Temple and Schur bounds for Ni₄ as a triangle with a dangling site

All 4 sites are Ni²⁺ (s = 1). H = Σ J Sᵢ·Sⱼ over 4 bonds (model values, cm⁻¹):
J = 10 on 1–2, 1–3, 2–3
J = −4 on 3–4
Bound E(S), the lowest energy of total spin S, and find the ground state's spin.

Bounds are rounded outwards (lower ones down, upper ones up), and the squared elements w and the terms of Schur's sum are rounded up. Errors and differences come from the printed numbers.

With S(…) summing spins, H is H₀ = 10 S₁·S₃ + 10 S(1,3)·S₂ plus V = −4 S₃·S₄. If S(1,3) and S(1,2,3) have spins a and b, H₀ has Kambe's levels ε = 5 b(b+1) − 30. Also −4 S₃·S₄ ≥ −4×1×1 = −4.

By Weyl, a sector's nth level is at least its nth ε − 4; ρ is this bound for n = 2. Its first Kambe state has ⟨H⟩ = η ≥ E, where each bond of V adds J × projection factors × the dot product of the groups it joins. V's squared elements w to other states follow from 6j symbols, and only nonzero ones are listed. Temple gives E ≥ η − Σw/(ρ − η) if η < ρ. The Schur complement gives E ≥ L if L < ρ and Σ w/(ε − 4 − L) ≤ η − L.

S = 1, 6 multiplets: (a, b) = (1, 0) at ε = −30, (0, 1) at −20, (1, 1) at −20, (2, 1) at −20, …
  η = −30 + 0 = −30, and ρ = −24.
  To (0, 1) at −20: w = 4²×4/9 < 7.112
  To (1, 1) at −20: w = 4²×1/3 < 5.334
  To (2, 1) at −20: w = 4²×5/9 < 8.889
  Temple: E ≥ −30 − 21.335/6 ≥ −33.56.
  Schur: L = −32.51 works, as 7.112/8.51 + 5.334/8.51 + 8.889/8.51 ≤ 0.836 + 0.627 + 1.045 = 2.508 ≤ 2.51.

S = 0, 3 multiplets: (a, b) = (0, 1) at ε = −20, (1, 1) at −20, (2, 1) at −20.
  η = −20 + 0 = −20. The lowest ε is degenerate, so Weyl's E ≥ −24 stands.

S = 2, 6 multiplets: (a, b) = (0, 1) at ε = −20, (1, 1) at −20, (2, 1) at −20, (1, 2) at 0, …
  η = −20 + 0 = −20. The lowest ε is degenerate, so Weyl's E ≥ −24 stands.

Diagonalization certifies −31.5905 ≤ E(1) ≤ −31.5904. Errors from that upper end, relative to η − E ≈ −30 + 31.5904 = 1.5904, with Schur and Ritz keeping the lowest Kambe states exactly:
  Weyl: ≥ −34 (152%)
  Temple: ≥ −33.56 (124%)
  1 state: ≥ −32.51 (58%), ≤ −30 (100%)
  4 states: ≥ −31.5974 (0.44%), ≤ −31.571 (1.2%)
Second-order perturbation theory, −30 − 7.112/10 − 5.334/10 − 8.889/10 ≈ −32.13, is too low by 34% of η − E.

For other spins Weyl gives E(3) ≥ −4 from (1, 2), E(4) ≥ 26 from (2, 3). So S = 1 is lowest, by between −24 + 31.5904 = 7.5904 and −20 + 31.5905 = 11.5905 cm⁻¹.